An organic radical with 8 nuclei, in a field

An electron spin 1/2 has H = 80 Sᶻ + Σ A S·I (model values, MHz) with 2 × ¹H (I = 1/2, A = 50), 1 × ¹⁴N (I = 1, A = 30), 1 × ²H (I = 1, A = −8) and 4 × ¹⁴N (I = 1, A = −20). Bound the lowest energy E at M = Sᶻ + Σ Iᶻ = −7/2, 1/2 and 7/2.

Bounds are rounded outwards (lower ones down, upper ones up), and the pieces' minima and the coefficients in Hψ/ψ are rounded down. Gains and percentages come from the printed bounds.

A star of bonds has no sign problem, so by Perron–Frobenius each group's total spin K is maximal in the lowest state, K = (1, 1, 1, 4). Give each a piece A S·K + βSᶻ − μm, with m = Sᶻ + Kᶻ. These sum to H − μM if Σβ = 80 + 3μ, and then E ≥ μM + the sum of their minima. Their lower Breit–Rabi levels are −A/4 − μm − ½√(A²(K+½)² + 2Aβm + β²), or AK/2 ± β/2 − μm in the stretched states m = ±(K+½). With μ = 0, β = (50, 30, 0, 0) gives E ≥ −64.039 − 38.424 − 4.000 − 40.000 = −146.463 at every M.

Barta's bound is E ≥ min Hψ/ψ for any ψ > 0, with the off-diagonal elements made negative. View a group as 2K qubits with n up, and take ψ = Π zⁿ. To the diagonal energy, flip-flops add −Σ|A|z(2K − n)/2 with the electron up, and −Σ|A|n/(2z) with it down.

M = −7/2. The basis state Sᶻ = −1/2, Kᶻ = (1, 1, −1, −4) gives E ≤ −(80 + 50×1 + 30×1 + 8×1 + 20×4)/2 = −124. With μ = −11 the minima are:
  A = 50, β = 69.7, at m = 1/2: −12.5 + 5.5 − ½√(75² + 3485 + 69.7²) ≥ −66.094
  A = 30, β = 47.1, at m = 1/2: −7.5 + 5.5 − ½√(45² + 1413 + 47.1²) ≥ −39.605
  A = −8, β = −16.9, at m = −1/2: 2 − 5.5 − ½√(12² − 135.2 + 16.9²) ≥ −12.080
  A = −20, β = −52.9, at m = −9/2 (stretched): −40 + 26.45 − 49.5 ≥ −63.050
So E ≥ −66.094 − 39.605 − 12.080 − 63.050 + 38.5 = −142.329. With z = (2, 2, 0.15, 0.31), Hψ/ψ is at least:
  electron up, Σn = 3: −142 + 75n₁ + 45n₂ − 3.4n₃ − 6.9n₄, least at (0, 0, 0, 3): −162.7
  electron down, Σn = 4: −44 − 37.5n₁ − 22.5n₂ − 22.667n₃ − 22.259n₄, least at (2, 0, 2, 0): −164.334
So E ≥ −164.334 by Barta. Diagonalizing 40 states certifies [−132.4252, −132.4251], with ⟨Kᶻ⟩ ≈ (0.94, 0.96, −1.00, −3.95).

M = 1/2. The basis state Sᶻ = −1/2, Kᶻ = (1, 1, 1, −2) gives E ≤ −(80 + 50×1 + 30×1 − 8×1 + 20×2)/2 = −96. With μ = 3 the minima are:
  A = 50, β = 28, at m = 1/2: −12.5 − 1.5 − ½√(75² + 1400 + 28²) ≥ −58.185
  A = 30, β = 17, at m = 1/2: −7.5 − 1.5 − ½√(45² + 510 + 17²) ≥ −35.571
  A = −8, β = 12, at m = 1/2: 2 − 1.5 − ½√(12² − 96 + 12²) ≥ −6.429
  A = −20, β = 32, at m = −3/2: 5 + 4.5 − ½√(90² + 1920 + 32²) ≥ −43.046
So E ≥ −58.185 − 35.571 − 6.429 − 43.046 + 1.5 = −141.731. With z = (1.4, 1.4, 2, 1.4), Hψ/ψ is at least:
  electron up, Σn = 7: −196 + 60n₁ + 36n₂ + 4n₃ + 4n₄, least at (0, 0, 2, 5): −168
  electron down, Σn = 8: −44 − 42.858n₁ − 25.715n₂ + 2n₃ + 2.857n₄, least at (2, 2, 2, 2): −171.432
So E ≥ −171.432 by Barta. Diagonalizing 54 states certifies [−116.15, −116.14], with ⟨Kᶻ⟩ ≈ (0.81, 0.86, 0.78, −1.58).

M = 7/2. The basis state Sᶻ = −1/2, Kᶻ = (1, 1, 1, 1) gives E ≤ −(80 + 50×1 + 30×1 − 8×1 − 20×1)/2 = −66. With μ = 7 the minima are:
  A = 50, β = 11, at m = 1/2: −12.5 − 3.5 − ½√(75² + 550 + 11²) ≥ −55.674
  A = 30, β = 7, at m = 1/2: −7.5 − 3.5 − ½√(45² + 210 + 7²) ≥ −34.896
  A = −8, β = 12, at m = 3/2 (stretched): −4 + 6 − 10.5 ≥ −8.500
  A = −20, β = 71, at m = 1/2: 5 − 3.5 − ½√(90² − 1420 + 71²) ≥ −52.632
So E ≥ −55.674 − 34.896 − 8.500 − 52.632 + 24.5 = −127.202. With z = (1.2, 1.3, 9.7, 4.5), Hψ/ψ is at least:
  electron up, Σn = 10: −492.6 + 55n₁ + 34.5n₂ + 34.8n₃ + 35n₄, least at (0, 2, 2, 6): −144
  electron down, Σn = 11: −44 − 45.834n₁ − 26.539n₂ + 3.587n₃ + 7.777n₄, least at (2, 2, 2, 5): −142.687
So E ≥ −144 by Barta. Diagonalizing 40 states certifies [−97.56, −97.55], with ⟨Kᶻ⟩ ≈ (0.68, 0.78, 0.91, 1.39).

Each bound's distance from the upper end of E's enclosure, relative to that end's gain below the basis state. The last two bounds optimize a log ψ that is quadratic in the n's:
M | gain | pieces | Barta | quadratic, lower | quadratic, upper
−7/2 | 8.4251 | 118% | 379% | −132.489 (0.76%) | −132.4214 (0.044%)
1/2 | 20.14 | 127% | 275% | −121.22 (25%) | −115.91 (1.1%)
7/2 | 31.55 | 94% | 147% | −101.28 (12%) | −97.41 (0.44%)